Two electrons around a nucleus of mass 0.2, L = 1 with even parity: for which nuclear charges is there provably no bound state?

Electrons 1 and 2 move around a nucleus of mass 0.2, particle 3, whose charge Z > 0 need not be whole. Masses are in units of the electron's. The distances of 1 and 2 from the nucleus are a and b, and from each other u. ∇ acts on the coordinates of all three, each scaled by the square root of its mass, and the centre of mass is at rest. E is the bottom of the spectrum for states with orbital angular momentum 1 and even parity. In units of 1/Z bohr and Z² hartree, with λ = 1/Z,
  H = −∇²/2 + V, with V = −1/a − 1/b + λ/u.
With electron 2 in its lowest p orbital (this symmetry rules out an s orbital) and electron 1 far away, the energy is E₀ = −1/48, so E ≤ E₀. The task is to prove that E = E₀, so that nothing lies below this threshold, for as small a λ as possible, and without a basis set. A bisection with variational calculations finds E < E₀ up to λ = 1.01 (computed), so no proof can reach that.

The configurations are |a − b| ≤ u ≤ a + b. The cosines of the triangle's angles at 1, 2 and 3 are c₁ = (a² + u² − b²)/(2au), c₂ = (b² + u² − a²)/(2bu) and c = (a² + b² − u²)/(2ab). The Cartesian coordinates x₁, y₁, x₂, y₂ are measured from 3. If E < E₀, the lowest state with angular momentum 0 about the z axis is unique and has no nodes beyond those that its symmetry forces, so it is χ times a function of a, b and u that is symmetric in a and b, where χ = x₁y₂ − y₁x₂. As ∇²χ = 0, ∇²(χf) = χΔf, where Δf = ∇²f + 2∇χ·∇f/χ. Then
  |∇a|² = 6, |∇b|² = 6, |∇u|² = 2, ∇a·∇b = 5c, ∇a·∇u = c₁, ∇b·∇u = c₂, Δa = 24/a, Δb = 24/b, Δu = 8/u.

The local energy of φ = χ exp(−S₀ − S) is
  W = Hφ/φ = V + Δ(S₀ + S)/2 − |∇(S₀ + S)|²/2.
For any state ψ of this form, integration by parts gives ⟨ψ|H − W|ψ⟩ = ∫|∇ψ − ψ∇φ/φ|²/2 ≥ 0, so E ≥ inf W (Barta's inequality), and φ need not be normalizable. Here S must be finite inside the region. It may have cusps, but no kink across a surface, which would add a delta function to W. There is nothing to spare far away, so as a → ∞, φ must decay in b exactly as the orbital does, as exp(−b/12). So fix S₀ = ab/(12(a + b)), which does that for either electron, and allow only terms in S that do not disturb it. Write
  u(W − E₀) = M + λ,
where M does not depend on λ. Then E = E₀ whenever λ ≥ −inf M. M is concave in the coefficients of S, so optimizing them is a convex problem with one constraint for each configuration, and only a few constraints are active. Adding a multiple of f to S changes M at the rate u(Δf/2 − ∇(S₀ + S)·∇f). It can raise the best bound by at most its coefficient times the sum of these rates, weighted by the active constraints' Lagrange multipliers. Limits are for ε → 0⁺. Where M diverges, the constraint is that its leading coefficient is not negative, and the rates are those of that coefficient. The rates use the printed coefficients. Multipliers and optimized values are only computed. The multipliers add up to 1, apart from those where M diverges, and negligible ones are left out. “Proved” means that M ≥ the bound, with its denominators cleared, was verified rigorously for all configurations by Bernstein subdivision. Proved bounds on M are rounded down, and the final limit on Z is rounded to the safe side.

With S = 0,
  M = −u/a − u/b + u/48 + u(12a⁴ + 11a³b + 11ab³ − 5abu² + 12b⁴)/(12ab(a + b)³) − u(6a⁴ + 5a³b + 5ab³ − 5abu² + 6b⁴)/(288(a + b)⁴).
Start with S = α ln(20 + a + b).
With α = 1, M ≥ −2.42 is proved, which covers λ ≥ 2.42.
At the optimum, the active constraint is:
  (1) a = 1/ε + 13.1, b = 13.1, u = 1/ε (particle 1 far away, in line on the same side of 3): M → −α/1572 − 289/120, multiplier 1

Each new term comes from a scan of simple ones, whose constants, like that in the starting S, are sized from a computed bound state of a related system. Every candidate in turn is added, with all the coefficients roughly optimized, and one is picked by how much it narrows the gap to λ = 1.01, with a penalty for a long Δf. The other candidates shown are sampled afterwards, favouring those that gain, but leaving out any that beat it or nearly tie. Pairs of the candidates shown are tried too, though some may be skipped. A pair is kept only if it looks clearly better than those tried that include the term picked and have no tiny coefficient. The search also tries dropping a term that it added earlier, or changing any constant in it. These tries are reported only when they are adopted.

Round 1. About 60 candidates are tried for a term βf, including these:
  f = (a − b)²/(10 + u)², Δf = 48(a − b)/(a(10 + u)²) − 48(a − b)/(b(10 + u)²) + 4(6 − 5c)/(10 + u)² − 16(a − b)²/(u(10 + u)³) + 8(a − b)(c₂ − c₁)/(10 + u)³ + 12(a − b)²/(10 + u)⁴.
  f = ln(5000 + a² + b²), Δf = 4(150000 + 19a² + 19b² + 5u²)/(5000 + a² + b²)².
  f = ab(a² + b² − u²)/(50 + a + b)³.
  f = (a² + b² − u²)/(200 + a + b)³.
  f = u/(20 + a + b), Δf = 8/(u(20 + a + b)) − 2(c₁ + c₂)/(20 + a + b)² − 24u/(a(20 + a + b)²) − 24u/(b(20 + a + b)²) + 4u(6 + 5c)/(20 + a + b)³.
With all the coefficients optimized again:
  f | rate at (1) | best β | bound
  (a − b)²/(10 + u)² | −1.8 | −0.89 | −1.50
  ln(5000 + a² + b²) | −0.83 | −1.9 | −1.57
  ab(a² + b² − u²)/(50 + a + b)³ | 9.8 | 0.025 | −2.20
  (a² + b² − u²)/(200 + a + b)³ | 0 | no gain (meaning under about 1% of what is left to gain)
  u/(20 + a + b) | 0.084 | 6.9 | −1.84
Keep (a − b)²/(10 + u)², so that S = α ln(20 + a + b) + β(a − b)²/(10 + u)².
With β = −0.9 and α = 2.2, M ≥ −1.52 is proved, which covers λ ≥ 1.52.
At the optimum, the active constraints are:
  (1) a = 1/ε + 24.2, b = 24.2, u = 1/ε + 8.4 (particle 1 far away, 49° apart as seen from 3): M → −401α/1452 − 78β/121 − 89/60, multiplier 0.56
  (2) a = 1/ε + 23.8, b = 23.8, u = 1/ε + 47.6 (particle 1 far away, in line on opposite sides of 3): M → 601α/1428 + 118β/119 − 91/60, multiplier 0.34
  (3) a = 1/ε + 23.6, b = 23.6, u = 1/ε + 30.3 (particle 1 far away, 106° apart as seen from 3): M → 359α/2832 + 63β/236 − 23/15, multiplier 0.1

Round 2. About 60 candidates are tried for a term γf, including these:
  f = a³b³/(a + b)⁵, Δf = 108a³b/(a + b)⁵ + 108ab³/(a + b)⁵ + 90a²b²c/(a + b)⁵ − 150a³b²(2 + c)/(a + b)⁶ − 150a²b³(2 + c)/(a + b)⁶ + 60a³b³(6 + 5c)/(a + b)⁷.
  f = a²b²/(20 + a + b)³, Δf = 60a²/(20 + a + b)³ + 60b²/(20 + a + b)³ + 40abc/(20 + a + b)³ − 12a²b(12 + 5c)/(20 + a + b)⁴ − 12ab²(12 + 5c)/(20 + a + b)⁴ + 24a²b²(6 + 5c)/(20 + a + b)⁵.
  f = ab(a² + b² − u²)/(20 + a + b)³.
  f = a²b²/(200 + a + b)⁴, Δf = 60a²/(200 + a + b)⁴ + 60b²/(200 + a + b)⁴ + 40abc/(200 + a + b)⁴ − 16a²b(12 + 5c)/(200 + a + b)⁵ − 16ab²(12 + 5c)/(200 + a + b)⁵ + 40a²b²(6 + 5c)/(200 + a + b)⁶.
  f = a²b²/(a + b)³, Δf = 60a²/(a + b)³ + 60b²/(a + b)³ + 40abc/(a + b)³ − 12a²b(12 + 5c)/(a + b)⁴ − 12ab²(12 + 5c)/(a + b)⁴ + 24a²b²(6 + 5c)/(a + b)⁵.
With all the coefficients optimized again:
  f | rates at (1), (2), (3) | weighted sum | best γ | bound
  a³b³/(a + b)⁵ | 0, 0, 0 | 0 | no gain
  a²b²/(20 + a + b)³ | 5.8, 6.2, 6.4 | 6.0 | 0.035 | −1.41
  ab(a² + b² − u²)/(20 + a + b)³ | −8.10, 11.6, 3.18 | −0.27 | no gain
  a²b²/(200 + a + b)⁴ | 0, 0, 0 | 0 | no gain
  a²b²/(a + b)³ | 5.8, 6.2, 6.4 | 6.0 | 0.028 | −1.42
Keep a²b²/(20 + a + b)³, so that S = α ln(20 + a + b) + β(a − b)²/(10 + u)² + γa²b²/(20 + a + b)³.
With γ = 0.03, β = −0.9 and α = 2.2, M ≥ −1.42 is proved, which covers λ ≥ 1.42.
At the optimum, the active constraints are:
  (1) a = 23.1, b = 23.1, u = 39.3 (117° apart as seen from 3): multiplier 0.43
  (2) a = 299.9, b = 26.9, u = 305.7 (100° apart as seen from 3): multiplier 0.29
  (3) a = 1/ε + 31, b = 31, u = 1/ε + 1 (particle 1 far away, 15° apart as seen from 3): M → −16α/31 − 23β/31 − γ − 11/12, multiplier 0.28

Round 3. Try other constants in the term (a − b)²/(10 + u)², written as (a − b)²/(k + u)²:
  k = 2: −1.47
  k = 5: −1.43
  k = 30: −1.36
  k = 50: −1.35
Keep k = 50, so that S = α ln(20 + a + b) + β(a − b)²/(50 + u)² + γa²b²/(20 + a + b)³.
With γ = 0.04, β = −0.8 and α = 1.9, M ≥ −1.37 is proved, which covers λ ≥ 1.37.
At the optimum, the active constraints are:
  (1) a = 362.1, b = 26.1, u = 353.5 (69° apart as seen from 3): multiplier 0.39
  (2) a = 24, b = 24, u = 43.6 (131° apart as seen from 3): multiplier 0.29
  (3) a = 1/ε + 32.2, b = 32.2, u = 1/ε + 47.6 (particle 1 far away, 119° apart as seen from 3): M → 139α/1932 + 118β/161 − 2.2γ − 49/60, multiplier 0.17
  (4) a = 1/ε + 31.6, b = 31.6, u = 1/ε + 2.6 (particle 1 far away, 23° apart as seen from 3): M → −953α/1896 − 107β/158 − 8γ/5 − 13/15, multiplier 0.15

Round 4. About 60 candidates are tried for a term δf, including these:
  f = ln(100 + u), Δf = 8/(u(100 + u)) − 2/(100 + u)².
  f = u/(50 + a + b), Δf = 8/(u(50 + a + b)) − 2(c₁ + c₂)/(50 + a + b)² − 24u/(a(50 + a + b)²) − 24u/(b(50 + a + b)²) + 4u(6 + 5c)/(50 + a + b)³.
  f = ln(30 + u), Δf = 8/(u(30 + u)) − 2/(30 + u)².
  f = abu/(20 + a + b)³.
With all the coefficients optimized again:
  f | rates at (1), (2), (3), (4) | weighted sum | best δ | bound
  ln(100 + u) | 0.021, −0.0021, −0.040, 0.076 | 0.012 | 2.7 | −1.33
  u/(50 + a + b) | 0.16, −0.14, −0.11, 0.58 | 0.090 | 2.1 | −1.28
  ln(30 + u) | 0.024, −0.0080, −0.040, 0.076 | 0.012 | 1.4 | −1.34
  abu/(20 + a + b)³ | −0.042, −0.037, −0.13, −0.12 | −0.067 | −4.2 | −1.23
Keep abu/(20 + a + b)³, so that S = α ln(20 + a + b) + β(a − b)²/(50 + u)² + γa²b²/(20 + a + b)³ + δabu/(20 + a + b)³.
With δ = −4, γ = 0.08, β = −1 and α = 2.01, M ≥ −1.24 is proved, which covers λ ≥ 1.24.
At the optimum, the active constraints are:
  (1) a = 87.3, b = 21.6, u = 83.3 (72° apart as seen from 3): multiplier 0.694
  (2) a = 78.4, b = 20.6, u = 76.2 (76° apart as seen from 3): multiplier 0.25
  (3) a = 1/ε + 40, b = 40, u = 1/ε + 80 (particle 1 far away, in line on opposite sides of 3): M → 13α/60 + 7β/5 − 10γ − δ/5 − 1/6, multiplier 0.05
  (4) a = 1/ε + 77, b = 77, u = 1/ε + 154 (particle 1 far away, in line on opposite sides of 3): M → 67α/924 + 130β/77 − 47γ − 53δ/154 + 35/12, multiplier 0.006
  (5) a = 1/ε + ε, b = ε, u = 1/ε (particle 2 at 3, particle 1 far away, in line on the same side of 3): εM → 12α − 24β + 12δ, multiplier 0.0017

Round 5. About 60 candidates are tried for a term ηf, including these:
  f = u/(50 + a + b)², Δf = 8/(u(50 + a + b)²) − 4(c₁ + c₂)/(50 + a + b)³ − 48u/(a(50 + a + b)³) − 48u/(b(50 + a + b)³) + 12u(6 + 5c)/(50 + a + b)⁴.
  f = ab(a² + b² − u²)/(20 + a + b)⁴.
  f = ab(a² + b² − u²)/(a + b)³, Δf = 2(13a⁶ − 16a⁵b + 7a⁴b² − 8a⁴u² + 48a³b³ − 4a³bu² + 7a²b⁴ + 56a²b²u² − 5a²u⁴ − 16ab⁵ − 4ab³u² + 20abu⁴ + 13b⁶ − 8b⁴u² − 5b²u⁴)/(ab(a + b)⁵).
  f = ln(200 + a + b), Δf = 24/(a(200 + a + b)) + 24/(b(200 + a + b)) − 2(6 + 5c)/(200 + a + b)².
With all the coefficients optimized again:
  f | rates at (1), (2), (3), (4), (5) | weighted sum | best η | bound
  u/(50 + a + b)² | 0.00063, 0.00040, 0, 0, 0 | 0.00054 | 150 | −1.175
  ab(a² + b² − u²)/(20 + a + b)⁴ | −0.010, −0.0064, 0, 0, 0 | −0.0085 | −5.9 | −1.195
  ab(a² + b² − u²)/(a + b)³ | −1.6, −0.77, 44, 120, 0 | 1.6 | no gain
  ln(200 + a + b) | −0.010, 0.0068, 0.22, 0.073, 12 | 0.027 | 2.1 | −1.201
Keep u/(50 + a + b)², so that S = α ln(20 + a + b) + β(a − b)²/(50 + u)² + γa²b²/(20 + a + b)³ + δabu/(20 + a + b)³ + ηu/(50 + a + b)².
With η = 170, δ = −4, γ = 0.07, β = −1.29 and α = 3.1, M ≥ −1.205 is proved, which covers λ ≥ 1.205.
At the optimum, the active constraints are:
  (1) a = 98.8, b = 24.4, u = 95.3 (75° apart as seen from 3): multiplier 0.641
  (2) a = 122, b = 27.1, u = 115.7 (70° apart as seen from 3): multiplier 0.24
  (3) a = 97, b = 9, u = 106 (in line on opposite sides of 3): multiplier 0.08
  (4) a = 1/ε + 53.3, b = 53.3, u = 1/ε + 45.9 (particle 1 far away, 82° apart as seen from 3): M → −532α/1599 + 219β/533 − 23.3γ − 293δ/1066 + 113/120, multiplier 0.03
  (5) a = 1/ε + 51.5, b = 51.5, u = 1/ε + 103 (particle 1 far away, in line on opposite sides of 3): M → 185α/1236 + 158β/103 − 43γ/2 − 55δ/206 + 19/24, multiplier 0.009

Round 6. About 55 candidates are tried for a term ζf, including these:
  f = ab(a² + b² − u²)/(20 + a + b)⁴.
  f = ln(200 + a + b).
  f = ab/(50 + a + b)³, Δf = 24a/(b(50 + a + b)³) + 24b/(a(50 + a + b)³) + 10c/(50 + a + b)³ − 6a(18 + 5c)/(50 + a + b)⁴ − 6b(18 + 5c)/(50 + a + b)⁴ + 24ab(6 + 5c)/(50 + a + b)⁵.
  f = ab/(2000 + a² + b²).
  f = u/(20 + a + b).
With all the coefficients optimized again:
  f | rates at (1), (2), (3), (4), (5) | weighted sum | best ζ | bound
  ab(a² + b² − u²)/(20 + a + b)⁴ | −0.011, −0.017, −0.021, 0, 0 | −0.013 | −2.8 | −1.162
  ln(200 + a + b) | −0.029, −0.061, 0.46, −0.33, 0.15 | −0.0050 | no gain
  ab/(50 + a + b)³ | −0.000118, −0.000143, 0.00165, 0, 0 | 0.000022 | 120 | −1.174
  ab/(2000 + a² + b²) | −0.025, −0.054, 0.76, −0.27, −0.27 | 0.021 | 0.51 | −1.169
  u/(20 + a + b) | 0.0856, 0.130, −1.02, 0.344, −0.233 | 0.013 | 0.58 | −1.174
Keep ab(a² + b² − u²)/(20 + a + b)⁴, so that S = α ln(20 + a + b) + β(a − b)²/(50 + u)² + γa²b²/(20 + a + b)³ + δabu/(20 + a + b)³ + ηu/(50 + a + b)² + ζab(a² + b² − u²)/(20 + a + b)⁴.
With ζ = −3, η = 200, δ = −5.8, γ = 0.06, β = −1.6 and α = 3.8, M ≥ −1.166 is proved, which covers λ ≥ 1.166.
At the optimum, the active constraints are:
  (1) a = 92.3, b = 26.1, u = 89.8 (76° apart as seen from 3): multiplier 0.887
  (2) a = 29.85, b = 24.35, u = 54.2 (in line on opposite sides of 3): multiplier 0.09
  (3) a = 136.9, b = 12.9, u = 149.8 (in line on opposite sides of 3): multiplier 0.02
  (4) a = 1/ε + 27.3, b = 27.3, u = 1/ε (particle 1 far away, in line on the same side of 3): M → −521α/1092 − 80β/91 + 2.7γ − 11δ/182 − 1.225, multiplier 0.003
  (5) a = 114 + ε, b = ε, u = 114 (particle 2 at 3, in line on the same side of 3): the coefficient of 1/ε in M, multiplier 0.0026

Round 7. About 50 candidates are tried for a term κf, including these:
  f = ln(1000 + (a − b)²), Δf = 48(a − b)/(a(1000 + (a − b)²)) − 48(a − b)/(b(1000 + (a − b)²)) + 4(6 − 5c)/(1000 + (a − b)²) + 8(5c − 6)(a − b)²/(1000 + (a − b)²)².
  f = ln(100 + (a − b)²), Δf = 48(a − b)/(a(100 + (a − b)²)) − 48(a − b)/(b(100 + (a − b)²)) + 4(6 − 5c)/(100 + (a − b)²) + 8(5c − 6)(a − b)²/(100 + (a − b)²)².
  f = a²b²/(a + b)³.
  f = a²b²/(50 + a + b)³, Δf = 60a²/(50 + a + b)³ + 60b²/(50 + a + b)³ + 40abc/(50 + a + b)³ − 12a²b(12 + 5c)/(50 + a + b)⁴ − 12ab²(12 + 5c)/(50 + a + b)⁴ + 24a²b²(6 + 5c)/(50 + a + b)⁵.
With all the coefficients optimized again:
  f | rates at (1), (2), (3), (4), (5) | weighted sum | best κ | bound
  ln(1000 + (a − b)²) | −0.16, 1.1, −0.21, −0.71, −22 | −0.11 | −0.041 | −1.159
  ln(100 + (a − b)²) | −0.26, 5.0, −0.24, −0.71, −24 | 0.15 | no gain
  a²b²/(a + b)³ | −0.58, −0.073, 11, 2.7, 0 | −0.29 | −0.12 | −1.140
  a²b²/(50 + a + b)³ | −0.044, 0.52, 5.1, 2.7, 0 | 0.12 | 0.10 | −1.155
Keep a²b²/(a + b)³, so that S = α ln(20 + a + b) + β(a − b)²/(50 + u)² + γa²b²/(20 + a + b)³ + δabu/(20 + a + b)³ + ηu/(50 + a + b)² + ζab(a² + b² − u²)/(20 + a + b)⁴ + κa²b²/(a + b)³.
With κ = −0.1, ζ = −8, η = 180, δ = −7.5, γ = 0.17, β = −1.9 and α = 4.6, M ≥ −1.151 is proved, which covers λ ≥ 1.151.

In all, S = 4.6 ln(20 + a + b) − 1.9(a − b)²/(50 + u)² + 0.17a²b²/(20 + a + b)³ − 7.5abu/(20 + a + b)³ + 180u/(50 + a + b)² − 8ab(a² + b² − u²)/(20 + a + b)⁴ − 0.1a²b²/(a + b)³
proves that no such state lies below the threshold if Z ≤ 0.868.